Adding strictly correlated electrons to 5 sites of a simple cubic lattice

A finite lattice model has any number of electrons, at most one per site. The sites are A (0,0,0), B (1,0,0), C (3,1,0), D (3,0,1), E (3,1,1). The Coulomb pair energy 100/r is rounded to w = 100, 71, 45, 41, 32, 30 at squared distances r² = 1, 2, 5, 6, 10, 11. For 0 ≤ x ≤ 0.7 the mean occupations are ρ = A 0.3 + x, B x, C 0.1 + x, D 0.8, E 0.6. A plan is a mixture of configurations (lists of occupied sites) with these means, and V(x) is the least mean repulsion of any plan.

The pair energies are
    B  C  D   E
A 100 32 32  30
B     45 45  41
C        71 100
D           100

Lower bounds. For a potential u on the sites, let c be the least of repulsion minus summed u over the 32 configurations. Averaging over a plan gives V(x) ≥ c + Σ u_i ρ_i(x), a line of slope u_A + u_B + u_C. Each u below is optimal at the stated x, and a configuration that attains c is in brackets.
1. At x = 0, u = (32, 43, 71, 102, 100) has c = 32 − 134 = −102 (AD) and Σuρ = 158.3 + 146x, so V ≥ 56.3 + 146x.
2. At x = 0.7, u = (164, 190, 207, 207, 230) has c = 325 − 768 = −443 (ABCD) and Σuρ = 373.5 + 561x, so V ≥ −69.5 + 561x.
3. Lines 1 and 2 cross at x ≈ 0.30, where u = (64, 88, 145, 145, 172) has c = 135 − 354 = −219 (ACD) and Σuρ = 252.9 + 297x, so V ≥ 33.9 + 297x.
4. Lines 1 and 3 cross at x ≈ 0.15, where u = (62, 73, 101, 132, 130) has c = 162 − 324 = −162 (ADE) and Σuρ = 212.3 + 236x, so V ≥ 50.3 + 236x.
5. Lines 2 and 3 cross at x ≈ 0.39, where u = (130, 154, 145, 145, 172) has c = 171 − 456 = −285 (ABE) and Σuρ = 272.7 + 429x, so V ≥ −12.3 + 429x.
6. Lines 3 and 4 cross at x ≈ 0.27, where u = (64, 88, 114, 145, 141) has c = 135 − 323 = −188 (ACD) and Σuρ = 231.2 + 266x, so V ≥ 43.2 + 266x.
7. Lines 2 and 5 cross at x ≈ 0.43, where u = (162, 186, 177, 177, 204) has c = 348 − 729 = −381 (ABCE) and Σuρ = 330.3 + 525x, so V ≥ −50.7 + 525x.
8. Lines 4 and 6 cross at x ≈ 0.24, where u = (64, 77, 103, 134, 130) has c = 135 − 301 = −166 (ACD) and Σuρ = 214.7 + 244x, so V ≥ 48.7 + 244x.
9. Lines 2 and 7 cross at x ≈ 0.52, where u = (162, 186, 203, 203, 230) has c = 348 − 781 = −433 (ABCE) and Σuρ = 369.3 + 551x, so V ≥ −63.7 + 551x.
10. Lines 2 and 9 cross at x = 0.58, where u = (162, 188, 205, 205, 230) has c = 348 − 785 = −437 (ABCE) and Σuρ = 371.1 + 555x, so V ≥ −65.9 + 555x.

Upper bounds. At both ends, and wherever the highest line changes, a plan attains it:
x = 0: 0.4 DE + 0.2 AE + 0.2 D + 0.1 AD + 0.1 CD costs 0.4·100 + 0.2·30 + 0.2·0 + 0.1·32 + 0.1·71 = 56.3.
Lines 1 and 4, x = 6/90 = 1/15: 0.4 DE + 7/30 AD + 1/6 CD + 2/15 AE + 1/15 BE costs 0.4·100 + (7/30)·32 + (1/6)·71 + (2/15)·30 + (1/15)·41 = 1981/30.
Lines 4 and 8, x = 1.6/8 = 0.2: 0.4 ADE + 0.3 CD + 0.2 BE + 0.1 AD costs 0.4·162 + 0.3·71 + 0.2·41 + 0.1·32 = 97.5.
Lines 8 and 6, x = 5.5/22 = 0.25: 0.4 ADE + 0.2 BE + 0.2 CD + 0.15 ACD + 0.05 BD costs 0.4·162 + 0.2·41 + 0.2·71 + 0.15·135 + 0.05·45 = 109.7.
Lines 6 and 3, x = 9.3/31 = 0.3: 0.3 ACD + 0.3 ADE + 0.2 BE + 0.1 BDE + 0.1 CD costs 0.3·135 + 0.3·162 + 0.2·41 + 0.1·186 + 0.1·71 = 123.
Lines 3 and 5, x = 46.2/132 = 0.35: 0.4 ACD + 0.2 ADE + 0.2 BDE + 0.15 BE + 0.05 ACE costs 0.4·135 + 0.2·162 + 0.2·186 + 0.15·41 + 0.05·162 = 137.85.
Lines 5 and 7, x = 38.4/96 = 0.4: 0.4 ACD + 0.3 BDE + 0.1 ABE + 0.1 ACE + 0.1 ADE costs 0.4·135 + 0.3·186 + 0.1·171 + 0.1·162 + 0.1·162 = 159.3.
Lines 7 and 9, x = 13/26 = 0.5: 0.4 ACD + 0.2 ABDE + 0.2 BDE + 0.1 ABCE + 0.1 ACE costs 0.4·135 + 0.2·348 + 0.2·186 + 0.1·348 + 0.1·162 = 211.8.
Lines 9 and 10, x = 2.2/4 = 0.55: 0.4 ACD + 0.2 ABCE + 0.2 ABDE + 0.15 BDE + 0.05 ACDE costs 0.4·135 + 0.2·348 + 0.2·348 + 0.15·186 + 0.05·365 = 239.35.
Lines 10 and 2, x = 3.6/6 = 0.6: 0.3 ABDE + 0.3 ACD + 0.2 ABCE + 0.1 ACDE + 0.1 BCD costs 0.3·348 + 0.3·135 + 0.2·348 + 0.1·365 + 0.1·161 = 267.1.
x = 0.7: 0.3 ABCD + 0.2 ABCE + 0.2 ABDE + 0.2 ACDE + 0.1 ACD costs 0.3·325 + 0.2·348 + 0.2·348 + 0.2·365 + 0.1·135 = 323.2.
Mixing neighbouring plans attains it in between, so V is exact throughout. Its greatest sag below its end-to-end chord is 51.9, and relative to that the largest gap was 45% with 2 lines, 14% with 3, 11% with 4, 6.2% with 5 or 6, 1.1% with 7 or 8 and 0.23% with 9.

At a kink two potentials are optimal, so their difference stops a combination of counts n from fluctuating:
x | slope | in every optimal plan
1/15 | 146 → 236 | n(ABCDE) = 2
0.2 | 236 → 244 | 2n(B) + n(ACD) = 2
0.25 | 244 → 266 | n(BCDE) = 2
0.3 | 266 → 297 | n(CE) = 1
0.35 | 297 → 429 | n(AB) = 1
0.4 | 429 → 525 | n(ABCDE) = 3
0.5 | 525 → 551 | n(CDE) = 2
0.55 | 551 → 555 | n(BCD) = 2
0.6 | 555 → 561 | n(ABCD) = 3
For any bias b between 297 and 429, V(x) − bx is least at x = 0.35. Of the slope's overall rise of 415, the kinks where the total number is sharp carry 90 at x = 1/15 (two electrons) and 96 at x = 0.4 (three electrons).